Sturmian bounds for HeH₈⁹⁺ as a centred square antiprism

Nucleus 1 (charge 2) is at (0,0,0); nuclei 2–5 (charge 1) are at height z = 1.5, 1.05 from the z axis, at azimuths 0°, 90°, 180° and 270°; nuclei 6–9 (charge 1) are at height z = −1.5, 1.05 from the z axis, at azimuths 45°, 135°, 225° and 315°. They are held fixed. An electron in ℝ³, at distances r₁, …, r₉ from them, has H = −½Δ − 2/r₁ − 1/r₂ − … − 1/r₉ in atomic units. We enclose its ground energy E.

Bounds are rounded outwards (lower ones down, upper ones up), and the ratios Mv/v up for E's lower bound and down for its upper one. Gaps and percentages of −E come from the printed bounds.

The point group D₄d makes the sites within {2–9} equivalent. The table gives the distances Rᵢⱼ, the potential of the other charges Zⱼ, and ⟨H⟩ (rounded up) in each nucleus's own 1s orbital. Distances, overlaps and matrices are shown rounded, but used unrounded.
site | to 1 | to 2–9 | Σ Zⱼ/Rᵢⱼ | 1s energy
1 | – | 1.83 (×8) | 4.37 | −6.35
2 | 1.83 | 1.48 (×2), 2.1, 3.11 (×2), 3.57 (×2) | 4.12 | −4.33
Site 1 gives E ≤ −6.35, and merging all 10 units of charge gives E ≥ −50.

In the inner product of −½Δ + k²/2, k/rᵢ = Σₙ Pᵢₙ/n, where Pᵢₙ projects on the n² Sturmians of shell n about site i (hydrogen orbitals, all with exponent k). So H ≥ −k²/2 exactly when K = Σ ZᵢPᵢₙ/n is at most k (Birman–Schwinger). Past shell N, replacing 1/n by 1/(N+1) raises K and gives a lower bound on E, while replacing it by 0 gives an upper bound. As Σₙ Pᵢₙ = 1, either leaves a finite matrix.

For N = 1, K ≤ 5 + ½Σ ZᵢPᵢ₁, and that sum's nonzero eigenvalues are those of Mᵢⱼ = S(Rᵢⱼ)Zⱼ, with the overlap S(R) = (1+kR)e^(−kR). For a positive v, the top one lies between the least and greatest (Mv)ᵢ/vᵢ (Collatz–Wielandt). At k = 6.1, S(1.48) = 0.0012 and the rest are under 0.0005. With v = 1 the greatest ratio is 2.002. So K ≤ 5 + 2.002/2 ≤ 6.1, and E ≥ −18.605.
For the upper bound, K ≥ Σ ZᵢPᵢ₁. At k = 2.15, S(1.48) = 0.172, S(1.83) = 0.096, S(2.1) = 0.060, S(3.11) = 0.0097 and S(3.57) = 0.0040. Here are M, with its columns summed over equivalent sites, and a v:
M | 1 | 2–9 | v | Mv/v
1 | 2 | 0.771 | 4 | 2.192
2 | 0.193 | 1.432 | 1 | 2.202
So K reaches 2.192 ≥ 2.15, and E ≤ −2.31125.

More shells, with k tuned, give these bounds in interval arithmetic. Only functions invariant under D₄d are needed, as the ground state is positive.
N | functions | tail 10/(N+1) | lower | upper | gap/(−E) | time
1 | 2 | 5 | −18.1 | −2.3 | 247% | 10 ms
2 | 6 | 10/3 | −10.9 | −3.3 | 119% | 10 ms
3 | 14 | 5/2 | −8.08 | −4.42 | 57% | 10 ms
4 | 26 | 2 | −6.95 | −5.31 | 26% | 10 ms
6 | 69 | 10/7 | −6.52 | −6.22 | 4.7% | 20 ms
8 | 144 | 10/9 | −6.45 | −6.32 | 2.0% | 40 ms
12 | 428 | 10/13 | −6.407 | −6.368 | 0.61% | 0.2 s
16 | 948 | 10/17 | −6.399 | −6.380 | 0.30% | 1.4 s
20 | 1778 | 10/21 | −6.3951 | −6.3852 | 0.16% | 7.6 s
From N = 12 to 20 the gap falls like N^−2.7. The upper bound passes site 1's −6.35 by N = 12. An uncertified Ritz calculation in 396 Gaussians gives −6.3911.

A cut only misprices the weight beyond it. Here, uncertified, are the N = 20 trial state's weights ⟨Pᵢₙ⟩ in percent, the Gaussians' ⟨1/rᵢ⟩ = −∂E/∂Zᵢ, and the same derivative of the N = 2 lower bound.
site | n=1 | 2 | 3 | 4 | 5 | 6 | n>6 | ⟨1/rᵢ⟩ | at N=2
1 | 70.0 | 23.8 | 4.9 | 1.1 | 0.1 | <0.1 | 0.1 | 1.97 | 4.66
2 | 0.7 | 4.1 | 14.9 | 29.2 | 27.6 | 11.8 | 11.7 | 0.554 | 1.55
So ⟨−½Δ⟩ ≈ −6.391 + 2×1.97 + 8×0.554 ≈ 2.0. Cutting only some sites from 12 shells to 2 drops the lower bound from −6.407 to −10.90 for {2–9} (70% of −E) and −6.414 for {1} (0.11%).

Changing the charge of {1}, at N = 12:
charge | E
0.5 | [−4.4072, −4.4005]
1 | [−4.8946, −4.8882]
1.5 | [−5.537, −5.523]
2 | [−6.407, −6.368]
2.5 | [−7.542, −7.449]
3 | [−8.95, −8.76]
E is concave in it, with slope −⟨1/r₁⟩. So the chords from 2 to 1.5 and 2.5 prove 1.6 ≤ ⟨1/r₁⟩ ≤ 2.35.